Anharmonic zero-point energy of FSBr

In dimensionless normal coordinates q ∈ ℝ³, without rotational and Coriolis terms, model FSBr by H = Σωᵢ(pᵢ² + qᵢ²)/2 + V₃ + V₄ + 0.015Σqᵢ⁶, with pᵢ = −i∂ᵢ. In cm⁻¹, ω₁ = 769 (S–F stretch), ω₂ = 426 (S–Br stretch) and ω₃ = 223 (bend), and

V₃ = −46q₁³ + 9.9q₁²q₂ + 7.1q₁q₂² − 21q₁q₂q₃ + 12q₁q₃² − 17q₂³ − 11q₂²q₃ − 4.5q₃³,
V₄ = 3.7q₁⁴ − 2.1q₁²q₂² + 6.1q₁²q₂q₃ − 4.2q₁²q₃² + 0.96q₂⁴ + 0.57q₂²q₃² + 0.36q₃⁴.

These are the leading terms, rounded, of a fit to B3LYP/def2-TZVPP gradients, and the sextic wall is added by hand. Bound the lowest eigenvalue E. All claims are about this model, not about experiment.

Bounds, including any figure marked "at least", are rounded outwards (lower ones down, upper ones up), and the threshold for t is rounded up. Widths and percentages come from the printed numbers.

The wall is needed. Without it, the potential along q = t(1, 0, 1) is 496t² − 38.5t³ − 0.14t⁴, negative beyond t = 12.4, so a wave packet moved out there has arbitrarily low energy.

The harmonic ground state has energy 709, plus ¾(3.7 + 0.96 + 0.36) + ¼(−2.1 − 4.2 + 0.57) = 2.3325 from V₄ and 0.084375 from the wall. So E ≤ 711.416875. At second order, V₃'s mean slopes lower this by 59.45²/1538 + 20.55²/852 + 12.25²/446 = 3.130, and its three-quantum states by 0.997 (0.688 from q₁³). The result, 707.290, is no bound.

For polynomials Wᵢ(q), ‖(∂ᵢ + Wᵢ)ψ‖² ≥ 0 says that pᵢ² ≥ ∂ᵢWᵢ − Wᵢ². So E ≥ L if the potential plus Σωᵢ(∂ᵢWᵢ − Wᵢ²)/2 − L is a sum of squares. A semidefinite program finds W and a Gram matrix of size 20, which are then made exact and checked. The slack is the distance from L to the best upper bound, 707.364, relative to the 4.05 by which the harmonic state lies above that.

terms in Wᵢ | coefficients | L | slack | time
linear | 12 | 459.7 | 6120% | 200 ms
linear, and qᵢ², qᵢ³ | 18 | 672.7 | 856% | 100 ms
any quadratic (without qᵢ³) | 30 | 594.4 | 2790% | 200 ms
cubic in qᵢ and one other mode | 48 | 699.7 | 189% | 200 ms
any cubic | 60 | 707.12 | 6.0% | 200 ms

Ritz's method gives E ≤ 708.33 with up to 2 quanta (10 states), 707.367 with up to 4 quanta (35 states) and 707.364 with up to 6 quanta (84 states). Up to 14 quanta change none of these digits.

The last certificate's largest terms are

W₁ ≈ q₁ − 0.059q₁² − 0.054 − 0.013q₂q₃ + 0.009q₃²
W₂ ≈ q₂ − 0.04q₂² − 0.032 − 0.02q₂q₃ − 0.017q₁q₃
W₃ ≈ 0.999q₃ − 0.039 + 0.022q₁q₃ − 0.02q₃² − 0.017q₁q₂

To first order, −46q₁³ calls for 3·(−46)/2307 = −0.060 as the coefficient of q₁² in W₁; the optimum has −0.059. The dual program is a relaxation: it minimizes the energy over moments of q that obey just these inequalities. The next table gives the fall in L when one Wᵢ alone is kept linear, and uncertified moments for linear W / cubic W / the best Ritz state.

mode | loss | ⟨q⟩ | ⟨q²⟩ | ⟨q⁴⟩
1 (769) | 99 | 0.018 / 0.077 / 0.077 | 0.765 / 0.512 / 0.511 | 68.78 / 0.65 / 0.79
2 (426) | 29 | −0.027 / 0.048 / 0.048 | 0.859 / 0.505 / 0.504 | 37.17 / 0.75 / 0.77
3 (223) | 5.0 | 0.092 / 0.055 / 0.055 | 1.103 / 0.505 / 0.505 | 85.93 / 0.77 / 0.77

Of the first row's slack, the second row (one-mode terms) removes 86%, and the fourth (those and pairs of modes) 97%. For this model of FSBr, 707.12 ≤ E ≤ 707.364, a width of 0.034% of E. The harmonic value 709 is too high by at least 1.6, and the second-order one is not excluded. With the wall raised from 0.015, the same methods give [707.33, 707.55] (width 0.22) at 0.045 and [707.74, 708.17] (width 0.43) at 0.15.

Gaps and ratios use the printed bounds unless stated. Intermediate decimals and uncertified values are each rounded from full precision. The final lower bound is the row 'any cubic', and needs its whole certificate, not just the terms printed.